A strict-correlation bound on the ground state of three electrons hopping on 10 sites in a row

A finite lattice model has three spin-½ electrons, at most two per site. The sites are at A 0, B 1, C 2, D 3, E 4, F 5, G 6, H 7, J 8, K 9. The Coulomb pair energy 60/r is rounded to w = 60, 30, 20, 15, 12, 10, 9, 8, 7 at distances r = 1, 2, 3, 4, 5, 6, 7, 8, 9. A pair on one site has w = 90. A trap 6r² around E gives the rounded site energies v = A 96, B 54, C 24, D 6, E 0, F 6, G 24, H 54, J 96, K 150. With n_i counting the particles on site i, the Hamiltonian is Ĥ = T + Σ v_i n_i + W, where W is the total repulsion and T hops with amplitude −t = −10 along the bonds AB, BC, CD, DE, EF, FG, GH, HJ, JK. E₀ is its lowest eigenvalue.

Bounds are rounded outwards (lower ones down, upper ones up). Gaps come from the printed numbers.

The pair energies are
   A  B  C  D  E  F  G  H  J  K
A 90 60 30 20 15 12 10  9  8  7
B    90 60 30 20 15 12 10  9  8
C       90 60 30 20 15 12 10  9
D          90 60 30 20 15 12 10
E             90 60 30 20 15 12
F                90 60 30 20 15
G                   90 60 30 20
H                      90 60 30
J                         90 60
K                            90

Upper bounds. Without hopping, the best configuration (list of occupied sites) is CEG, with repulsion 30 + 15 + 30 = 75 and site energy 48, so E₀ ≤ 123. A trial vector from diagonalizing 450 states of least |S_z| gives E₀ ≤ 97.10, with ⟨n⟩ = A 0.005, B 0.15, C 0.67, D 0.32, E 0.72, F 0.32, G 0.67, H 0.15, J 0.005, K 5×10⁻⁵ (rounding makes them total 3.01). Gaps are relative to the 25.90 that hopping gains.

Lower bounds. For any potential u, Ĥ = (T + Σ (v_i + u_i) n_i) + (W − Σ u_i n_i). The first part describes free fermions, and is at least the sum of its lowest filled levels, which are rounded down here. The second is classical, and is at least its minimum over the 210 configurations.
1. Take u = 0. The filled levels sum to −2·12.66 + 1.20 = −24.12. The classical minimum is 34, at AEK (tied with AFK). So E₀ ≥ 9.88 (gap 337%).
2. Take u = −v, which leaves bare hopping. The filled levels sum to −2·19.19 − 16.83 = −55.21. The classical minimum is 75 + 48 = 123, at CEG. So E₀ ≥ 67.79 (gap 113%).
3. Take the mean field of the trial occupations, Σ_{j≠i} w_ij ⟨n_j⟩ + 45⟨n_i⟩, rounded and shifted: u = (16, 44, 56, 86, 75, 86, 56, 44, 16, 0). The filled levels sum to 2·64.59 + 71.11 = 200.29. The classical minimum is 75 − 216 = −141, at BDF (tied with DFH). So E₀ ≥ 59.29 (gap 146%).
4. Maximize over u, which is Kohn–Sham theory with the strictly correlated functional, and round: u = (7, 20, 45, 69, 68, 69, 45, 20, 7, 0). The filled levels sum to 2·52.77 + 56.82 = 162.36. The classical minimum is 62 − 145 = −83, at ADF (tied with BDF, CEG, DFH, DFJ and DFK). So E₀ ≥ 79.36 (gap 68%).

Before u is rounded, mixtures of the free ground states and of the classical minima share one density, A 0.01, B 0.20, C 0.57, D 0.43, E 0.57, F 0.43, G 0.57, H 0.20, J 0.01, K 0.0001 (uncertified; rounding makes them total 2.99). The determinant of the filled levels is itself a trial state, with energy at most 113.9. The gap of 17.74 has two sources: the trial vector lies 6.91 above step 4's sum of levels and 10.83 above its classical minimum. Eight of the vector's likeliest configurations are
configuration | repulsion W | Σu | W − Σu above its minimum | probability
CEG | 30 + 15 + 30 = 75 | 158 | 0 | 0.342
DEG | 60 + 20 + 30 = 110 | 182 | 11 | 0.080
CEF | 30 + 20 + 60 = 110 | 182 | 11 | 0.080
CEH | 30 + 12 + 20 = 62 | 133 | 12 | 0.065
BEG | 20 + 12 + 30 = 62 | 133 | 12 | 0.065
CFG | 20 + 15 + 60 = 95 | 159 | 19 | 0.050
CDG | 60 + 15 + 20 = 95 | 159 | 19 | 0.050
DFG | 30 + 20 + 60 = 110 | 183 | 10 | 0.025

Changing the hopping, with u optimized anew and each gap relative to that hopping's gain:
t | E₀ ≥, with u = 0 | E₀ ≥, best u | E₀ ≤ | gap
1 | 39.3 | 121.651 | 122.689 | 334%
3 | 34.9 | 114.19 | 120.24 | 219%
10 | 9.8 | 79.36 | 97.10 | 68%
30 | −81.7 | −26.50 | −0.63 | 21%
100 | −444.6 | −404.23 | −374.69 | 5.9%